Partition function of an Ising spin glass on an antiprism over an 8-gon

Spins σ = ±1 on sites a to p have H = −ΣJσσ′ over 32 bonds.
J = 1: ab, ac, ao, ap, bd, ce, df, ef, eg, fg, fh, gi, hj, ij, ik, jk, jl, kl, km, lm, mn, mo, no, np
J = −1: bc, bp, cd, de, gh, hi, ln, op
Bound ln Z at kT = 2.

Bounds are rounded outwards (lower ones down, upper ones up), and the gaps between them come from the printed numbers.

As a trial state, keep only the tree ao, bd, bp, cd, ce, eg, fg, gi, hi, ik, jk, kl, km, mo, no. Correlations multiply along it, with t = tanh(1/2) = 0.4621, so the other bonds' J⟨σσ⟩ are: ab via omkigecd, −t⁹; ac via omkige, t⁷; ap via omkigecdb, t¹⁰; bc via d, t²; de via c, t²; df via ceg, −t⁴; ef via g, t²; fh via gi, −t³; gh via i, t²; hj via ik, −t³; ij via k, t²; jl via k, t²; lm via k, t²; ln via kmo, −t⁴; mn via o, t²; np via omkigecdb, t¹⁰; op via mkigecdb, −t⁹. Gibbs–Bogoliubov adds (8t² − 2t³ − 2t⁴ + t⁷ − 2t⁹ + 2t¹⁰)/T to 16 ln 2 + 15 ln cosh(1/2), so ln Z ≥ 13.603. Retuning the tree's correlations gives 13.966, with kl moving most, to 0.81.

If a random tree contains each bond with probability ρ, then H is the mean of tree models with couplings J/ρ, and convexity bounds ln Z from above. With the three trees
ao, bc, bp, cd, df, eg, fg, hj, ik, jl, km, lm, mo, np, op
ac, ap, bd, ce, de, df, fh, gh, hi, hj, kl, ln, mn, mo, op
ab, ac, bd, ce, ef, fg, gi, hi, ij, jk, jl, km, mn, no, np
equally likely, ln Z ≤ 16 ln 2 + (19/3) ln cosh(3/2) + (26/3) ln cosh(3/4) ≤ 18.747. Over all 15,586,704 spanning trees, ρ is the effective resistance: about 0.43 on ab, ap, bc, cd, de, ef, fg, gh, hi, ij, jk, kl, lm, mn, no, op; about 0.50 on ac, ao, bd, bp, ce, df, eg, fh, gi, hj, ik, jl, km, ln, mo, np. The unrounded values give 18.390.

Any n sites can hold Σρ ≤ n − 1, and within that limit the best ρ evens out |J|/ρ. The densest part is the whole graph, with Σ|J| = 32 for 15 tree bonds. So ln Z ≤ 16 ln 2 + 15 ln cosh(16/15) ≤ 18.373, whatever the signs.

Splitting Z by the relative signs of some spins merges them into one, which feels the sum of their fields. Each line bounds one branch's ln Z with its own best ρ, after any constant ΣJσσ′/T among the merged spins.
a = b: field d + o; 1/2 + 15 ln 2 + 14 ln cosh(27/28) ≤ 16.5932
a = −b: field 2c − d + o + 2p; −1/2 + 15 ln 2 + 14 ln cosh(31/28) ≤ 17.1445
a = b = p: field d + n; 1/2 + 14 ln 2 + 13 ln cosh(25/26) ≤ 15.4666
a = b = −p: field d − n + 2o; 1/2 + 14 ln 2 + 12 ln cosh(25/24) + ln cosh(1) ≤ 16.2283
a = −b = p: field 2c − d + n; 1/2 + 14 ln 2 + 12 ln cosh(25/24) + ln cosh(1) ≤ 16.2283
a = −b = −p: field 2c − d − n + 2o; −3/2 + 14 ln 2 + 13 ln cosh(29/26) ≤ 15.0199
a = b = p = o: field d + m + 2n; 1/2 + 13 ln 2 + 11 ln cosh(23/22) + ln cosh(1) ≤ 15.102
a = b = p = −o: field d − m; 1/2 + 13 ln 2 + 12 ln cosh(23/24) ≤ 14.340
a = b = −p = o: field d + m; 3/2 + 13 ln 2 + 12 ln cosh(23/24) ≤ 15.340
a = b = −p = −o: field d − m − 2n; −1/2 + 13 ln 2 + 11 ln cosh(23/22) + ln cosh(1) ≤ 14.102
a = −b = p = o: field 2c − d + m + 2n; 1/2 + 13 ln 2 + 12 ln cosh(9/8) ≤ 15.896
a = −b = p = −o: field 2c − d − m; 1/2 + 13 ln 2 + 11 ln cosh(23/22) + ln cosh(1) ≤ 15.102
a = −b = −p = o: field 2c − d + m; −1/2 + 13 ln 2 + 11 ln cosh(23/22) + ln cosh(1) ≤ 14.102
a = −b = −p = −o: field 2c − d − m − 2n; −5/2 + 13 ln 2 + 12 ln cosh(9/8) ≤ 12.896
The table sums Z over these branches and those of further splits, giving each its own retuned tree for the lower bound. The spins are picked greedily for the upper bound, in an untimed search. Gaps are relative to ln Z − 16 ln 2, which by enumeration is 3.575.
spins merged | ln Z ≥ | ln Z ≤ | gap | time
ab | 14.004 | 17.600 | 101% | 0.2 s
abp | 14.074 | 17.246 | 89% | 0.4 s
abpo | 14.034 | 17.018 | 83% | 0.6 s
abpol | 14.135 | 16.837 | 76% | 1 s
abpolm | 14.217 | 16.511 | 64% | 2 s
abpolmi | 14.312 | 16.457 | 60% | 3 s
abpolmif | 14.472 | 15.737 | 35% | 5 s

Of 16 rings of 3 bonds, abc, abp, aop, def, fgh, hij, lmn and nop are frustrated; of 16 rings of 4 bonds, 10 are frustrated. Enumeration gives the levels −20 (×6), −16 (×294), −12 (×2022), −8 (×7112), … and ln Z = 14.665. Bethe's choice ρ = 1 gives 14.934. At other temperatures, without branching, ln Z is bounded as follows.
T | tree ≥ | exact | reweighted ≤
8 | 11.22 | 11.34 | 11.62
4 | 11.70 | 12.06 | 13.13
1 | 21.79 | 22.49 | 32.91
1/2 | 41.41 | 41.81 | 64.70